A sum of squares for two coupled anharmonic coordinates

(a) A particle in two dimensions has H = −∇² + V with V = 2x⁴ + x²y² + y⁴/2 + 9y² (ħ²/2m = 1). E₀ is its lowest energy. Enclose E₀ between a sum of squares and a Gaussian.
(b) As in (a), with V = 2x⁴ + x²y² + 4y⁴ + 9y².
(c) As in (a), with V = 2x⁴ + x²y² + 9y⁴ + 9y².

Bounds are rounded outwards (lower ones down, upper ones up). Gaps and percentages come from the rounded numbers as printed.

(a) For any real vector field W, H = ΣAᵢ†Aᵢ + U with Aᵢ = ∂ᵢ + Wᵢ and U = V + div W − |W|². So E₀ ≥ min U.

W = (3x/2, 3y/2) has div W = 3 and |W|² = 9x²/4 + 9y²/4, so
  U = 2x⁴ + x²y² + y⁴/2 − 9x²/4 + 27y²/4 + 3
    = 2(x² − y²/4 − 9/16)² + (3/8)(y² + 1/4)² + 2x²y² + 6y² + 75/32
and E₀ ≥ 75/32 > 2.34.

W = (11x/8, 25y/8) has div W = 9/2 and |W|² = 121x²/64 + 625y²/64, so
  U = 2x⁴ + x²y² + y⁴/2 − 121x²/64 − 49y²/64 + 9/2
    = 2(x² + y²/4 − 121/256)² + (3/8)(y² − 25/64)² + 32735/8192
and E₀ ≥ 32735/8192 > 3.99.

Upper bound. Let ψ² be Gaussian with variances (α, β) and mean 0, so that its kinetic energy is 1/(4α) + 1/(4β). Here ⟨V⟩ = 6α² + αβ + 3β²/2 + 9β. With α = 1/4 and β = 1/6, E₀ ≤ (1 + 3/2) + (3/8 + 1/24 + 1/24 + 3/2) = 107/24 < 4.46.

So 3.99 ≤ E₀ ≤ 4.46, a gap of 11% of the zero-point energy. Numerically (uncertified) E₀ ≈ 4.422. On the same scale the lower bounds 2.34 and 3.99 miss it by 47% and 9.8%, and the upper by 0.86%.

(b) W = (3x/2, 3y/2) has div W = 3 and |W|² = 9x²/4 + 9y²/4, so
  U = 2x⁴ + x²y² + 4y⁴ − 9x²/4 + 27y²/4 + 3
    = 2(x² − 3y²/4 − 9/16)² + (23/8)(y² + 1/92)² + 4x²y² + 5y² + 871/368
and E₀ ≥ 871/368 > 2.36.

W = (4x/3, 10y/3) has div W = 14/3 and |W|² = 16x²/9 + 100y²/9, so
  U = 2x⁴ + x²y² + 4y⁴ − 16x²/9 − 19y²/9 + 14/3
    = 2(x² + y²/4 − 4/9)² + (31/8)(y² − 20/93)² + 10276/2511
and E₀ ≥ 10276/2511 > 4.09.

Upper bound. Here ⟨V⟩ = 6α² + αβ + 12β² + 9β. With α = 3/10 and β = 3/20, E₀ ≤ (5/6 + 5/3) + (27/50 + 9/200 + 27/100 + 27/20) = 941/200 < 4.71.

So 4.09 ≤ E₀ ≤ 4.71, a gap of 13% of the zero-point energy. Numerically (uncertified) E₀ ≈ 4.652. On the same scale the lower bounds 2.36 and 4.09 miss it by 49% and 12%, and the upper by 1.2%.

(c) W = (3x/2, 3y/2) has div W = 3 and |W|² = 9x²/4 + 9y²/4, so
  U = 2x⁴ + x²y² + 9y⁴ − 9x²/4 + 27y²/4 + 3
    = 2(x² − y²/4 − 9/16)² + (71/8)(y² + 3/284)² + 2x²y² + 6y² + 168/71
and E₀ ≥ 168/71 > 2.366.

W = (3x/2, 7y/2) has div W = 5 and |W|² = 9x²/4 + 49y²/4, so
  U = 2x⁴ + x²y² + 9y⁴ − 9x²/4 − 13y²/4 + 5
    = 2(x² + y²/4 − 9/16)² + (71/8)(y² − 43/284)² + 2365/568
and E₀ ≥ 2365/568 > 4.163.

Upper bound. Here ⟨V⟩ = 6α² + αβ + 27β² + 9β. With α = 1/4 and β = 1/8, E₀ ≤ (1 + 2) + (3/8 + 1/32 + 27/64 + 9/8) = 317/64 < 4.954.

So 4.163 ≤ E₀ ≤ 4.954, a gap of 16% of the zero-point energy. Numerically (uncertified) E₀ ≈ 4.9063. On the same scale the lower bounds 2.366 and 4.163 miss it by 52% and 15%, and the upper by 0.97%.